Casimir bounds for a Heisenberg magnet on two tetrahedra that share an edge

Site i has spin sᵢ and spin vector Sᵢ (ħ = 1). Enclose the lowest eigenvalue E₀ of
  (a) H = 3S₁·S₂ + S₁·S₃ + 3S₁·S₄ + 3S₂·S₃ + S₂·S₄ + S₃·S₄ + S₃·S₅ + S₃·S₆ + S₄·S₅ + S₄·S₆ + S₅·S₆, with all spins 1/2
  (b) H = 3S₁·S₂ + 2S₁·S₃ + 3S₁·S₄ + 2S₂·S₃ + 3S₂·S₄ + 2S₃·S₄ + 2S₃·S₅ + 2S₃·S₆ + 3S₄·S₅ + 3S₄·S₆ + 3S₅·S₆, with spin 3/2 on sites 1, 2, 5 and 6; 2 on sites 3 and 4

Bounds are rounded outwards (lower ones down, upper ones up). Percentages come from the rounded numbers as printed.

(a) Giving each term its own lowest eigenvalue, E₀ ≥ −51/4. Larger blocks can do better, and the addition of angular momenta solves some of them.

If the spins of two groups of sites add up to p ≥ q, the scalar product of their spin vectors is at least −q(p + 1). Allowing stars (a site with some of its neighbours), write H as the sum of the left sides in
  S₁·S₄ ≥ −(1/2)·(3/2) = −3/4
  S₅·S₆ ≥ −3/4
  S₁·(S₂ + S₄) ≥ −(1/2)·2 = −1
  2S₂·(S₁ + S₃) ≥ −2·(1/2)·2 = −2
  S₃·(S₁ + S₂ + S₅ + S₆) ≥ −(1/2)·3 = −3/2
  S₄·(S₁ + S₂ + S₃ + S₅ + S₆) ≥ −(1/2)·(7/2) = −7/4
The shared terms add up: 1 + 1 + 1 = 3 for S₁·S₄; 1 + 2 = 3 for S₁·S₂; 2 + 1 = 3 for S₂·S₃. So E₀ ≥ −31/4 = −7.75.

Over all pairs of a group with total spin S, Σ Sᵢ·Sⱼ = [S(S+1) − Σ sᵢ(sᵢ+1)]/2. Allowing fully connected groups, write H as the sum of the left sides in
  S₂·S₃ ≥ −3/4
  2S₁·(S₂ + S₄) ≥ −2
  S₃·(S₂ + S₅ + S₆) ≥ −(1/2)·(5/2) = −5/4
  S₁·S₂ + S₁·S₃ + S₁·S₄ + S₂·S₃ + S₂·S₄ + S₃·S₄ ≥ (0 − 4·(3/4))/2 = −3/2
  S₄·S₅ + S₄·S₆ + S₅·S₆ ≥ (3/4 − 3·(3/4))/2 = −3/4
Here 1 + 1 + 1 = 3 for S₂·S₃; 2 + 1 = 3 for S₁·S₂, S₁·S₄. So E₀ ≥ −25/4 = −6.25. Allowing bipartite blocks (two groups with every bond between them) gains nothing.

For an upper bound, take −a + 3b, where a = (1,2)(3,4)(5,6), b = (1,4)(2,3)(5,6) are products of singlets (↑↓ − ↓↑)/√2. Between two of them, Sᵢ·Sⱼ is −3/4 or 3/4 times the overlap if their bonds link i to j in an odd or even number of steps, and otherwise 0. So
  ⟨a|H|a⟩ = (3/4)(−3 − 1 − 1) = −15/4
  ⟨a|b⟩ = −1/2, ⟨a|H|b⟩ = (−3/8)(−3 + 1 − 3 − 3 + 1 − 1 − 1) = 27/8
  ⟨b|H|b⟩ = (3/4)(−3 − 3 − 1) = −21/4
and ⟨H⟩ = [−15/4 − 6·(27/8) + 9·(−21/4)]/[1 − 6·(−1/2) + 9] = −285/52 ≤ −5.4807.

Hence −6.25 ≤ E₀ ≤ −5.4807, a gap of 14% of the trial energy's depth below the spectrum's mean (at 0). Numerically (uncertified) E₀ ≈ −5.4821, so the lower bound has over 99% of the slack.

(b) Term by term, E₀ ≥ −249/2.

Allowing stars, write H as the sum of the left sides in
  (3/2)S₁·(S₂ + S₃ + S₄) ≥ −(3/2)·(3/2)·(13/2) = −117/8
  (3/2)S₂·(S₁ + S₃ + S₄) ≥ −117/8
  (1/2)S₃·(S₁ + S₂ + S₄ + S₅ + S₆) ≥ −(1/2)·2·9 = −9
  (3/2)S₄·(S₁ + S₂ + S₃ + S₅ + S₆) ≥ −(3/2)·2·9 = −27
  (3/2)S₅·(S₃ + S₄ + S₆) ≥ −117/8
  (3/2)S₆·(S₃ + S₄ + S₅) ≥ −117/8
Here 3/2 + 3/2 = 3 for S₁·S₂, S₁·S₄, S₂·S₄, S₄·S₅, S₄·S₆, S₅·S₆; 3/2 + 1/2 = 2 for S₁·S₃, S₂·S₃; 1/2 + 3/2 = 2 for S₃·S₄, S₃·S₅, S₃·S₆. So E₀ ≥ −189/2 = −94.5.

Allowing fully connected groups, write H as the sum of the left sides in
  S₃·(S₁ + S₂ + S₅ + S₆) ≥ −2·7 = −14
  S₁·S₂ + S₁·S₃ + S₁·S₄ + S₂·S₃ + S₂·S₄ + S₃·S₄ ≥ (0 − 2·(15/4) − 2·6)/2 = −39/4
  2[S₁·S₂ + S₁·S₄ + S₂·S₄] ≥ 2(0 − 2·(15/4) − 6)/2 = −27/2
  S₃·S₄ + S₃·S₅ + S₃·S₆ + S₄·S₅ + S₄·S₆ + S₅·S₆ ≥ (0 − 2·6 − 2·(15/4))/2 = −39/4
  2[S₄·S₅ + S₄·S₆ + S₅·S₆] ≥ 2(0 − 6 − 2·(15/4))/2 = −27/2
Here 1 + 1 = 2 for S₁·S₃, S₂·S₃, S₃·S₅, S₃·S₆, S₃·S₄; 1 + 2 = 3 for S₁·S₂, S₁·S₄, S₂·S₄, S₄·S₅, S₄·S₆, S₅·S₆. So E₀ ≥ −121/2 = −60.5. Allowing bipartite blocks gains nothing.

For an upper bound, take the state with
  S₃ + S₄ (spin 4) and S₁ + S₂ + S₅ + S₆ (spin 6) coupled to spin 2 up, with scalar product −28 and ⟨S₁ᶻ⟩ = ⟨S₂ᶻ⟩ = ⟨S₅ᶻ⟩ = ⟨S₆ᶻ⟩ = 7/6, ⟨S₃ᶻ⟩ = ⟨S₄ᶻ⟩ = −4/3
In a group of sites at its largest spin p, Sᵢ acts as sᵢ/p times the group's spin, and an inner bond gives sᵢsⱼ. The moments follow from a rule: if spins p and q are coupled to total spin S with Sᶻ = S, the first has the mean z component [S(S+1) + p(p+1) − q(q+1)]/(2S + 2). This gives ⟨H⟩ = 3·(9/4) + 2·(−7/2) + 3·(−7/2) + 2·(−7/2) + 3·(−7/2) + 2·4 + 2·(−7/2) + 2·(−7/2) + 3·(−7/2) + 3·(−7/2) + 3·(9/4) = −97/2 = −48.5.

Hence −60.5 ≤ E₀ ≤ −48.5, a gap of 25% of the trial energy's depth below the spectrum's mean (at 0). Numerically E₀ ≈ −48.5000, so the lower bound has all of the slack.